Pairing of 6 active electrons in shells of a cubic grain: quasi-spin bounds

Above six frozen levels, the model keeps six levels at ε = 0, 1, 2, 4, 5, 7 (in model units), with room for Ω = 3, 3, 3, 6, 3, 3 time-reversed pairs. All 6 electrons are paired (seniority 0). With p_j pairs in level j, and S₊ = Σ S_j₊ creating a pair in any state,
H = 2 p₂ + 4 p₃ + 8 p₄ + 10 p₅ + 14 p₆ − G S₊S₋, G = 0.5.
Bound the lowest energy E in this sector.

Bounds are rounded outwards (lower ones down, upper ones up), and the terms that go into them to the safe side. Gaps come from the printed numbers, unless stated otherwise.

The levels are quasi-spins 3/2, 3/2, 3/2, 3, 3/2, 3/2, with S_j₊S_j₋ = p_j(Ω_j − p_j + 1). The Fermi sea p = (3, 0, 0, 0, 0, 0) gives E ≤ 0 − 0.5·(3·1) = −1.5. The total quasi-spin is ≤ 21/2, so its Casimir gives S₊S₋ ≤ 3·19 = 57 and E ≥ 0 − 0.5·57 = −28.5. The state φ that attains 57 fills each level to 1/7, and has energy (1/7)·138 − 28.5 ≤ −8.78.

Schur complement. The state φ draws 3 of 21 places without replacement, so its energy variance is (3·18/20)·[1332/21 − (138/21)²] ≤ 54.662. Orthogonal to φ the quasi-spin is ≤ 19/2, so S₊S₋ ≤ 2·18 and H ≥ 0 − 0.5·36 = −18. With φ's energy rounded down, the lower root of (−8.786 − E)(−18 − E) = 54.662 gives E ≥ −22.11.

Cooper pairs as bosons. Since p_j ≥ S_j₊S_j₋/Ω_j, Cauchy–Schwarz shows that each pair has at least the energy z, for any z < 0 with G Σ Ω_j/(2ε_j − z) ≤ 1. At z = −5.729 that sum is 0.5·(3/5.729 + 3/7.729 + 3/9.729 + 6/13.729 + 3/15.729 + 3/19.729) < 1, so E ≥ 3·(−5.729) ≥ −17.19.

Two-level pieces. Write H as a sum of five pieces, each with one step of the spectrum and a share of G, so that E is at least the sum of their minima. With q pairs above level k, a piece is tridiagonal in q, for two quasi-spins that Perron–Frobenius makes maximal.
k | piece | quasi-spins | q | lowest ≥
1 | 2 q − 0.12 S₊S₋ | 3/2, 9 | 0 to 3 | −2.503
2 | 2 q − 0.12 S₊S₋ | 3, 15/2 | 0 to 3 | −3.611
3 | 4 q − 0.21 S₊S₋ | 9/2, 6 | 0 to 3 | −7.458
4 | 2 q − 0.045 S₊S₋ | 15/2, 3 | 0 to 3 | −1.960
5 | 4 q − 0.005 S₊S₋ | 9, 3/2 | 0 to 3 | −0.241
Piece 1 has diagonal (−0.36, −0.64, −0.44, 0.24) and off-diagonal −0.12·(√54, √136, 12). Shifted by 2.503, its pivots are 2.14, 1.50, 0.758, 0.0057 > 0.
Piece 2 has diagonal (−1.44, −1, −0.08, 1.32) and off-diagonal −0.12·(√180, √280, √234). Shifted by 3.611, its pivots are 2.17, 1.42, 0.686, 0.017 > 0.
Piece 3 has diagonal (−4.41, −1.88, 1.49, 5.7) and off-diagonal −0.21·(√252, √352, √270). Shifted by 7.458, its pivots are 3.05, 1.93, 0.913, 0.12 > 0.
Summing all five, E ≥ −15.78.

Barta. No off-diagonal element of H is positive, so E is at least the least local energy Hψ/ψ of any ψ > 0. With the amplitude Π x_j^p_j on each placement of the 3 pairs, Hψ/ψ = Σ 2ε_j p_j − G[3 + (Σ p_j/x_j)(Σ (Ω_j − p_j) x_j)]. For x = 1, 0.7412, 0.5889, 0.4173, 0.3642, 0.2904, the five lowest of the 56 fillings p and the highest are
(0, 0, 0, 0, 3, 0): 30 − 0.5·(3 + 8.23724·10.3653) ≥ −14.191
(0, 3, 0, 0, 0, 0): 6 − 0.5·(3 + 4.0475·9.2343) ≥ −14.188
(3, 0, 0, 0, 0, 0): 0 − 0.5·(3 + 3·8.4579) ≥ −14.187
(0, 0, 0, 3, 0, 0): 24 − 0.5·(3 + 7.1891·10.206) ≥ −14.186
(0, 0, 3, 0, 0, 0): 12 − 0.5·(3 + 5.0943·9.6912) ≥ −14.185
(1, 0, 0, 0, 0, 2): 28 − 0.5·(3 + 7.8871·9.8771) ≥ −12.451
So E ≥ −14.191.

The projected BCS state (S₁₊ + 0.76 S₂₊ + 0.6 S₃₊ + 0.42 S₄₊ + 0.36 S₅₊ + 0.28 S₆₊)³|0⟩/3! has a squared norm of about 54.0, the t³ coefficient of (1 + t)³ (1 + 0.5776 t)³ (1 + 0.36 t)³ (1 + 0.1764 t)⁶ (1 + 0.1296 t)³ (1 + 0.0784 t)³. It has ⟨p⟩ ≈ 1.07, 0.698, 0.464, 0.480, 0.179, 0.110 and, from unrounded values, Σ 2ε_j⟨p_j⟩ ≤ 10.40865 and ⟨S₊S₋⟩ ≥ 48.18321, so E ≤ 10.40865 − 0.5·48.18321 ≤ −13.6829. Barta's least and greatest local energies Hψ/ψ for a converged ψ > 0 (56 components, 20 ms) give −13.6871 ≤ E ≤ −13.6870, with ⟨p⟩ ≈ 1.07, 0.701, 0.466, 0.471, 0.178, 0.110. That upper bound is a gain of 12.187 on the sea, of which this projected state misses 0.034%.

The column G = 0.5 gives the gap from each lower bound above to −13.6870, as a share of that gain. The other two use their own gains, and retuned, unrounded bounds.
method | G = 0.125 | G = 0.5 | G = 2 | time
Casimir | 2047% | 122% | 21% | <1 ms
Schur | 2088% | 69% | 1.1% | <1 ms
bosons | 181% | 29% | 14% | 0.2 s
two-level pieces | 288% | 17% | 0.97% | 0.1 s
Barta | 114% | 4.1% | 0.16% | 60 ms